OHe⁹⁺ at a bond length of 0.4, lowest π state: bounding the mean inverse distance from the nucleus of charge 8 from both sides by a moment bootstrap

An electron moves around two fixed nuclei on the z axis: A, of charge 8, at z = −0.2, and B, of charge 2, at z = 0.2. Its distances are a from A and b from B. E is the lowest level with angular momentum 1 about the z axis. In atomic units, without the constant Coulomb energy between A and B,
  H = −∇²/2 + V, with V = −8/a − 2/b.
Take it as known from a trial state that E ≤ −11.36079. The trial state's other means are not bounds, however. The task is to bound the mean inverse distance from the nucleus of charge 8 in the exact state, without a basis set.

Use the prolate spheroidal coordinates λ = 5(a + b)/2 and μ = 5(a − b)/2, and let p = λ² − μ², so that λ ≥ 1, −1 ≤ μ ≤ 1 and V = 30μ/p − 50λ/p. The lowest state is unique and has no nodes beyond those that its symmetry forces, so it is χ times a function of λ and μ, where χ = x + iy. As ∇²χ = 0, ∇²(χf) = χΔf, where Δf = ∇²f + 2∇χ·∇f/χ. Then
  |∇λ|² = 25(λ² − 1)/p, |∇μ|² = 25(1 − μ²)/p, ∇λ·∇μ = 0, Δλ = 100λ/p, Δμ = −100μ/p.
The quantity to bound is the mean of O = 5λ/p − 5μ/p. In the trial state, which comes from a large variational calculation, this mean is about 2.216 (computed).

Let ψ be the lowest state, ⟨X⟩ the mean of X with weight |ψ|², and g = ∇ ln(ψ/χ). For any function f, ⟨f(H − E)⟩ = 0, which after integrating by parts reads
  ⟨f|g|²/2 + f(V − E) − Δf/4⟩ = 0.
For any vector field Y, integrating by parts gives
  ⟨Y·g + div Y/2⟩ = 0,
where div includes the weight |χ|², so that div(h∇v) = ∇h·∇v + hΔv. Here Y and ∇f must stay bounded near the charges, have no jumps, and grow at most like a power, so that no boundary term is left. The bootstrap keeps a few of these identities, forgets that they come from a wave function, and allows any probability distribution of the configuration and of g that satisfies them. The bound is the most extreme mean of any allowed distribution. An identity that this distribution already satisfies can't improve it alone. One that it violates may not either, if other distributions tie with it. To prove a bound, add the identities with multipliers, so that f and Y become sums. Completing the square in g gives
  ⟨f(V − E) − Δf/4 + div Y/2 − |Y|²/(2f)⟩ ≤ 0, provided that f ≥ 0.
As f ≥ 0, this stays true with E raised to −11.36079. Call the function in these brackets U. Then if O + U ≥ C everywhere, ⟨O⟩ ≥ C, and if O − U ≤ C everywhere, ⟨O⟩ ≤ C. “Proved” means that this was verified rigorously for all configurations by Bernstein subdivision. Proved bounds are rounded outwards. Limits are for ε → 0⁺, and a vanishing probability can still add to a mean that is large there. The distributions are rounded, so they meet even the kept identities only to within about 3% of their terms.

Each round scans a list of 26 simple identities for single additions, taking each f with its matching Y. It also looks for groups, by adding all the identities up to some degree and, if they gain, dropping the least useful in turn. It sets aside additions that gain too little, are numerically doubtful, or would bring more than 6 new identities or 14 in all. Of the rest it keeps the one with the largest estimate of ln(old gap/new gap)/(n + 1), even if another has a better bound. Here n is the number of identities added, and the gap is to the trial state's mean of O. Any other additions shown are picked afterwards, and only if their bounds are worse and don't nearly tie. The tests on the distributions also come afterwards, and play no part in the choice.

First the lower bound. Start with (1) and (2):
  (1) f = 1: ⟨|g|²⟩/2 + 30⟨μ/p⟩ − 50⟨λ/p⟩ − E = 0.
  (2) Y = ∇λ: ⟨∇λ·g⟩ + 50⟨λ/p⟩ = 0.
With f = 0.168 and Y = 0.07∇λ, ⟨O⟩ ≥ 1.54 is proved.
The allowed distribution with the smallest ⟨O⟩ is about this one (computed), which no wave function has:
  probability 0.56 at λ = 1/ε + 1, μ = 0 (far away, in the midplane), with g = −0.417∇λ
  probability 0.44 at λ = 6, μ = 1 (on the axis, 1.0 from B), with g = −0.417∇λ
  probability 0.25ε at λ = 1, μ = ε − 1 (at A), with g = −0.417∇λ

Round 1. Some of the candidate identities, tested on this distribution with E = −11.36079:
  (3) f = μ: ⟨μ|g|²⟩/2 + 25⟨μ/p⟩ − 50⟨λμ/p⟩ + 30⟨μ²/p⟩ − E⟨μ⟩ = 0.
    Here the left side is 0.96 − 2.81 + 2.48 + 4.13 + 5.00 ≈ 9.76.
  (4) Y = μ∇λ: ⟨μ∇λ·g⟩ + 50⟨λμ/p⟩ = 0.
    Here the left side is −4.59 − 2.48 ≈ −7.07.
  (5) f = λ: ⟨λ|g|²⟩/2 − 25⟨λ/p⟩ − 50⟨λ²/p⟩ + 30⟨λμ/p⟩ − E⟨λ⟩ = 0.
    Here the left side tends to +∞.
  (6) Y = λ∇λ: ⟨λ∇λ·g⟩ + 125⟨λ²/p⟩/2 − 25⟨1/p⟩/2 = 0.
    Here the left side tends to −∞.
  (7) Y = λ∇μ: ⟨λ∇μ·g⟩ − 50⟨λμ/p⟩ = 0.
    Here the left side is 0 + 2.48 ≈ 2.48.
  (8) Y = ∇μ: ⟨∇μ·g⟩ − 50⟨μ/p⟩ = 0.
    Here the left side is 0 + 5.62 ≈ 5.62.
Adding identities to those kept so far would give (computed):
  (8): ⟨O⟩ ≥ 1.75
  (3), (4), (5), (6) and (7): ⟨O⟩ ≥ 2.12
  (3) and (4): no gain (meaning under about 1% of what is left to gain)
Keep (3), (4), (5), (6) and (7). Leaving one of them out would give, for example (computed):
  (3), (4), (5) and (6) alone: ⟨O⟩ ≥ 1.80
  (3), (4), (5) and (7) alone: ⟨O⟩ ≥ 1.83
With f = 0.1566 + 0.14λ + 0.095μ and Y = (0.125 + 0.13λ + 0.076μ)∇λ + 0.1λ∇μ, ⟨O⟩ ≥ 2.115 is proved.
The allowed distribution with the smallest ⟨O⟩ is about this one (computed), which no wave function has:
  probability 0.622 at λ = 3.02, μ = −0.42 (0.52 from A), with g = −0.9∇λ − 0.56∇μ
  probability 0.2 at λ = 3.2, μ = 1 (on the axis, 0.44 from B), with g = −0.882∇λ − 0.457∇μ
  probability 0.098 at λ = 4.7, μ = −1 (on the axis, 0.74 from A), with g = −0.917∇λ − 0.653∇μ
  probability 0.08 at λ = 1, μ = −0.27 (between A and B, 0.15 from A), with g = −0.865∇λ − 0.369∇μ

Round 2. Some of the candidate identities, tested on this distribution with E = −11.36079:
  (9) f = λμ: ⟨λμ|g|²⟩/2 + 30⟨λμ²/p⟩ − 50⟨λ²μ/p⟩ − E⟨λμ⟩ = 0.
    Here the left side is −6.19 + 4.03 + 8.53 − 7.17 ≈ −0.80.
  (10) Y = λμ∇λ: ⟨λμ∇λ·g⟩ + 125⟨λ²μ/p⟩/2 − 25⟨μ/p⟩/2 = 0.
    Here the left side is 12.6 − 10.7 + 0.4 ≈ 2.3.
  (11) Y = λμ∇μ: ⟨λμ∇μ·g⟩ + 25⟨λ/p⟩/2 − 125⟨λμ²/p⟩/2 = 0.
    Here the left side is 1.22 + 4.84 − 8.40 ≈ −2.34.
  (8) as above.
    Here the left side is −1.54 + 1.78 ≈ 0.24.
Adding identities to those kept so far would give (computed):
  (9) and (10): ⟨O⟩ ≥ 2.155
  (11): ⟨O⟩ ≥ 2.157
  (8): ⟨O⟩ ≥ 2.128
  (10): ⟨O⟩ ≥ 2.122
Keep (11). With f = 0.1676 + 0.1795λ + 0.0007μ and Y = (0.146 + 0.17λ + 0.0009μ)∇λ + (0.11λ − 0.022λμ)∇μ, ⟨O⟩ ≥ 2.155 is proved.
The allowed distribution with the smallest ⟨O⟩ is about this one (computed), which no wave function has:
  probability 0.805 at λ = 3.21, μ = −0.36 (0.57 from A), with g = −0.93∇λ − 0.509∇μ
  probability 0.12 at λ = 3, μ = 1 (on the axis, 0.40 from B), with g = −0.929∇λ − 0.374∇μ
  probability 0.075 at λ = 1, μ = −0.37 (between A and B, 0.13 from A), with g = −0.91∇λ − 0.341∇μ
  probability 0.022ε at λ = 1 + ε, μ = 1 (at B), with g = −0.911∇λ − 0.25∇μ

Round 3. Some of the candidate identities, tested on this distribution with E = −11.36079:
  (8) as above.
    Here the left side is −1.52 + 1.73 ≈ 0.21.
  (12) Y = μ∇μ: ⟨μ∇μ·g⟩ + 25⟨1/p⟩/2 − 125⟨μ²/p⟩/2 = 0.
    Here the left side is 0.55 + 2.40 − 3.01 ≈ −0.06.
  (13) f = μ²: ⟨μ²|g|²⟩/2 − 25⟨1/p⟩/2 + 125⟨μ²/p⟩/2 − 50⟨λμ²/p⟩ + 30⟨μ³/p⟩ − E⟨μ²⟩ = 0.
    Here the left side is 2.37 − 2.40 + 3.01 − 5.04 + 0.54 + 2.67 ≈ 1.15.
  (14) Y = μ²∇λ: ⟨μ²∇λ·g⟩ + 50⟨λμ²/p⟩ = 0.
    Here the left side is −5.01 + 5.04 ≈ 0.03.
  (15) Y = μ²∇μ: ⟨μ²∇μ·g⟩ + 25⟨μ/p⟩ − 75⟨μ³/p⟩ = 0.
    Here the left side is −0.20 − 0.87 − 1.34 ≈ −2.41.
  (16) Y = λ²∇μ: ⟨λ²∇μ·g⟩ − 50⟨λ²μ/p⟩ = 0.
    Here the left side is −9.67 + 8.98 ≈ −0.69.
Adding identities to those kept so far would give (computed):
  (8): ⟨O⟩ ≥ 2.166
  (8), (12), (13), (14) and (15): ⟨O⟩ ≥ 2.212
  (16): ⟨O⟩ ≥ 2.159
  (12): no gain
Keep (8), (12), (13), (14) and (15). Leaving one of them out would give, for example (computed):
  (8), (12), (13) and (14) alone: ⟨O⟩ ≥ 2.198
  (8), (12), (13) and (15) alone: ⟨O⟩ ≥ 2.205
With f = 0.2426 + 0.18147λ + 0.18435μ − 0.054μ² and Y = (0.21103 + 0.173λ + 0.174μ − 0.054μ²)∇λ + (0.152 + 0.106λ + 0.032μ − 0.0142λμ − 0.062μ²)∇μ, ⟨O⟩ ≥ 2.212 is proved.
The allowed distribution with the smallest ⟨O⟩ is about this one (computed), which no wave function has:
  probability 0.686 at λ = 3.12, μ = −0.45 (0.53 from A), with g = −0.925∇λ − 0.665∇μ
  probability 0.19 at λ = 2.87, μ = 0.6 (0.45 from B), with g = −0.927∇λ − 0.502∇μ
  probability 0.093 at λ = 1.27, μ = −0.07 (0.24 from A), with g = −0.91∇λ − 0.62∇μ
  probability 0.031 at λ = 1.5, μ = −0.92 (0.12 from A), with g = −0.884∇λ − 0.83∇μ
  probability 0.17ε at λ = 1/ε + 1, μ = 0 (far away, in the midplane), with g = −0.953∇λ − 0.584∇μ

Round 4. Some of the candidate identities, tested on this distribution with E = −11.36079:
  (16) as above.
    Here the left side is −12.5 + 12.4 ≈ −0.1.
  (9) as above.
    Here the left side is −7.0 + 3.0 + 12.4 − 7.8 ≈ 0.6.
  (10) as above.
    Here the left side is 14.4 − 15.5 + 0.5 ≈ −0.6.
  (17) Y = λ²μ∇μ: ⟨λ²μ∇μ·g⟩ + 25⟨λ²/p⟩/2 − 125⟨λ²μ²/p⟩/2 = 0.
    Here the left side is 3.5 + 13.0 − 16.0 ≈ 0.5.
  (18) Y = λμ²∇μ: ⟨λμ²∇μ·g⟩ + 25⟨λμ/p⟩ − 75⟨λμ³/p⟩ = 0.
    Here the left side is −0.90 − 2.38 + 2.35 ≈ −0.93.
Adding identities to those kept so far would give (computed):
  (16): no gain
  (9) and (10): ⟨O⟩ ≥ 2.2132
  (17): ⟨O⟩ ≥ 2.2136
  (18): ⟨O⟩ ≥ 2.2150
Keep (18). With f = 0.22313 + 0.182831λ + 0.1828μ − 0.0397μ² and Y = (0.19325 + 0.1743λ + 0.17417μ − 0.038μ²)∇λ + (0.144 + 0.105λ + 0.06μ − 0.0193λμ − 0.044μ² − 0.0033λμ²)∇μ, ⟨O⟩ ≥ 2.2149 is proved.

Now the upper bound. Start with (1) and (2).
With f = 0.125 and Y = 0.4∇λ, ⟨O⟩ ≤ 14.6 is proved.

Round 1. Adding identities to those kept so far would give (computed):
  (12): ⟨O⟩ ≤ 4.0
  (8) and (12): ⟨O⟩ ≤ 2.5
  (3) and (4): ⟨O⟩ ≤ 11.6
  (7): ⟨O⟩ ≤ 6.6
  (8): ⟨O⟩ ≤ 3.3
Keep (8) and (12). With f = 0.82 and Y = 0.85∇λ + (0.6 − 0.1μ)∇μ, ⟨O⟩ ≤ 2.52 is proved.
The allowed distribution with the largest ⟨O⟩ is about this one (computed), which no wave function has:
  probability 0.89 at λ = 2.36, μ = −0.45 (0.38 from A), with g = −1.04∇λ − 0.787∇μ
  probability 0.11 at λ = 2.36, μ = 1 (on the axis, 0.27 from B), with g = −1.04∇λ − 0.61∇μ

Round 2. Some of the candidate identities, tested on this distribution with E = −11.36079:
  (11) as above.
    Here the left side is 2.76 + 5.60 − 8.50 ≈ −0.14.
  (15) as above.
    Here the left side is −0.53 − 1.26 − 0.67 ≈ −2.46.
  (4) as above.
    Here the left side is 6.01 − 5.96 ≈ 0.05.
Adding identities to those kept so far would give (computed):
  (11): no gain
  (15): ⟨O⟩ ≤ 2.449
  (4): no gain
Keep (15). With f = 1.12 and Y = 1.13∇λ + (0.8 − 0.13μ − 0.03μ²)∇μ, ⟨O⟩ ≤ 2.46 is proved.
The allowed distribution with the largest ⟨O⟩ is about this one (computed), which no wave function has:
  probability 0.82 at λ = 2.39, μ = −0.24 (0.43 from A), with g = −1.01∇λ − 0.741∇μ
  probability 0.13 at λ = 2.4, μ = −1 (on the axis, 0.28 from A), with g = −1.01∇λ − 0.804∇μ
  probability 0.05 at λ = 2.4, μ = 1 (on the axis, 0.28 from B), with g = −1.01∇λ − 0.571∇μ

Round 3. Some of the candidate identities, tested on this distribution with E = −11.36079:
  (5) as above.
    Here the left side is 28.6 − 10.9 − 52.3 − 3.7 + 27.2 ≈ −11.1.
  (6) as above.
    Here the left side is −52.1 + 65.4 − 2.3 ≈ 11.0.
  (19) f = λ²: ⟨λ²|g|²⟩/2 + 25⟨1/p⟩/2 − 125⟨λ²/p⟩/2 − 50⟨λ³/p⟩ + 30⟨λ²μ/p⟩ − E⟨λ²⟩ = 0.
    Here the left side is 68 + 2 − 65 − 125 − 9 + 65 ≈ −64.
  (20) Y = λ²∇λ: ⟨λ²∇λ·g⟩ + 75⟨λ³/p⟩ − 25⟨λ/p⟩ = 0.
    Here the left side is −125 + 188 − 11 ≈ 52.
  (4) as above.
    Here the left side is 6.16 − 6.18 ≈ −0.02.
  (7) as above.
    Here the left side is −6.05 + 6.18 ≈ 0.13.
  (3) as above.
    Here the left side is −3.34 − 1.29 + 6.18 + 1.39 − 3.14 ≈ −0.20.
  (14) as above.
    Here the left side is −5.54 + 5.54 ≈ 0.00.
Adding identities to those kept so far would give (computed):
  (5) and (6): no gain
  (4): no gain
  (5), (6), (7), (19) and (20): ⟨O⟩ ≤ 2.288
  (3) and (4): ⟨O⟩ ≤ 2.424
  (14): no gain
Keep (5), (6), (7), (19) and (20). Leaving one of them out would give, for example (computed):
  (5), (6), (19) and (20) alone: ⟨O⟩ ≤ 2.313
With f = 1.6896 − 0.157λ + 0.005λ² and Y = (1.521 − 0.11λ + 0.001λ²)∇λ + (1.15 − 0.09λ − 0.16μ − 0.036μ²)∇μ, ⟨O⟩ ≤ 2.291 is proved.
The allowed distribution with the largest ⟨O⟩ is about this one (computed), which no wave function has:
  probability 0.537 at λ = 2.12, μ = −0.2 (0.38 from A), with g = −0.937∇λ − 0.718∇μ
  probability 0.41 at λ = 4.3, μ = −0.43 (0.77 from A), with g = −0.963∇λ − 0.745∇μ
  probability 0.04 at λ = 1.6, μ = −1 (on the axis, 0.12 from A), with g = −0.929∇λ − 0.779∇μ
  probability 0.013 at λ = 1.5, μ = 1 (on the axis, 0.10 from B), with g = −0.927∇λ − 0.559∇μ

Round 4. Some of the candidate identities, tested on this distribution with E = −11.36079:
  (3) as above.
    Here the left side is −3.37 − 1.22 + 5.90 + 1.35 − 3.53 ≈ −0.87.
  (4) as above.
    Here the left side is 6.66 − 5.90 ≈ 0.76.
  (9) as above.
    Here the left side is −11.4 + 2.5 + 16.4 − 11.7 ≈ −4.2.
  (10) as above.
    Here the left side is 22.7 − 20.5 + 0.6 ≈ 2.8.
  (13) as above.
    Here the left side is 1.65 − 2.24 + 2.81 − 4.23 − 0.54 + 1.71 ≈ −0.84.
  (14) as above.
    Here the left side is −3.37 + 4.23 ≈ 0.86.
Adding identities to those kept so far would give (computed):
  (3) and (4): ⟨O⟩ ≤ 2.263
  (9) and (10): ⟨O⟩ ≤ 2.269
  (13) and (14): ⟨O⟩ ≤ 2.280
Keep (3) and (4). Leaving one of them out would give, for example (computed):
  (4) alone: ⟨O⟩ ≤ 2.283
  (3) alone: ⟨O⟩ ≤ 2.280
With f = 1.2882 − 0.196λ − 0.225μ + 0.0095λ² and Y = (1.148 − 0.15λ − 0.2μ + 0.006λ²)∇λ + (0.797 − 0.11λ − 0.25μ − 0.008μ²)∇μ, ⟨O⟩ ≤ 2.266 is proved.

Together, 2.2149 ≤ ⟨O⟩ ≤ 2.266.